Quantum Max Cut on a graph with 8 vertices and 16 edges, with weights

On 8 qubits, hᵢⱼ = (1 − SWAPᵢⱼ)/2 projects on a singlet. Bound the top eigenvalue λ of Σ w hᵢⱼ over the 16 edges:
w = 2 on 1–6, 2–4, 2–5, 2–6, 3–4, 4–8, 6–8, 7–8
w = 1 on 1–2, 1–8, 2–3, 3–8, 4–5, 4–7, 5–6, 6–7

Bounds are rounded outwards (lower ones down, upper ones up). Percentages come from the printed bounds.

Any state's score bounds λ from below. A maximum cut, {1,2,3,5,7,8} | {4,6}, misses 1–2, 1–8, 2–3, 2–5, 3–8, 7–8, and scores 16/2 as a product state. Singlets on the matching 1–6, 2–5, 3–4, 7–8 leave 1/4 on the other edges, and score 8 + 16/4 = 12.

From above, a star of d edges has Σh ≤ (d+1)/2, so the positive parts of 2⟨h⟩ − 1 form a fractional matching. Its dual, yᵢ + yⱼ ≥ w with y = 3/2 on {4,5,6,7} and 1/2 on {1,2,3,8}, gives λ ≤ (24 + 8)/2 = 16.

Squares of Hermitian operators are nonnegative, and expand by h² = h and {hᵢⱼ, hᵢₖ} = (hᵢⱼ + hᵢₖ − hⱼₖ)/2. Images are under the 8 symmetries generated by (2 8)(5 7), (1 3)(4 6) and (1 5 3 7)(2 4 8 6).
  (3 − 2(h₁₂ + h₁₆ + h₂₆))² = 9 − 6(h₁₂ + h₁₆ + h₂₆), weight 1, 8 images
The weighted sum is ≥ 0, with constant 8×9 = 72. Each coefficient of −h should reach 6w:
  8 edges like 1–2: 6
  1–6, 2–5, 3–4, 7–8: 2×6 = 12
  2–4, 2–6, 4–8, 6–8: 2×6 = 12
So λ ≤ 72/6 = 12.

The matching state attains this, so λ = 12 exactly, and the stars are 33% off. At level k of a hierarchy, a semidefinite program finds the best sum of squares of degree-k polynomials in Paulis or swaps:
  Pauli level 1 (7 moments): λ ≤ 15.0001, 25% off
  swap level 1 (45 moments): λ ≤ 12.00001, <0.001% off

Total spin 4 scores 0. For each lower total spin S, the top eigenvalue, and its bound from swap level 1 with ⟨hS²⟩ = S(S+1)⟨h⟩ imposed:
  S = 3, irrep [7,1], dimension 8 − 1 = 7: 6; bound 6.001
  S = 2, irrep [6,2], dimension 28 − 8 = 20: x/2 ≈ 10.148, where x⁴ − 52x³ + 960x² − 7424x + 20288 = 0; bound 10.219
  S = 1, irrep [5,3], dimension 56 − 28 = 28: 11.251; bound 11.574
  S = 0, irrep [4,4], dimension 70 − 56 = 14: 12; bound 12.001
Only S = 0 has a bound reaching λ.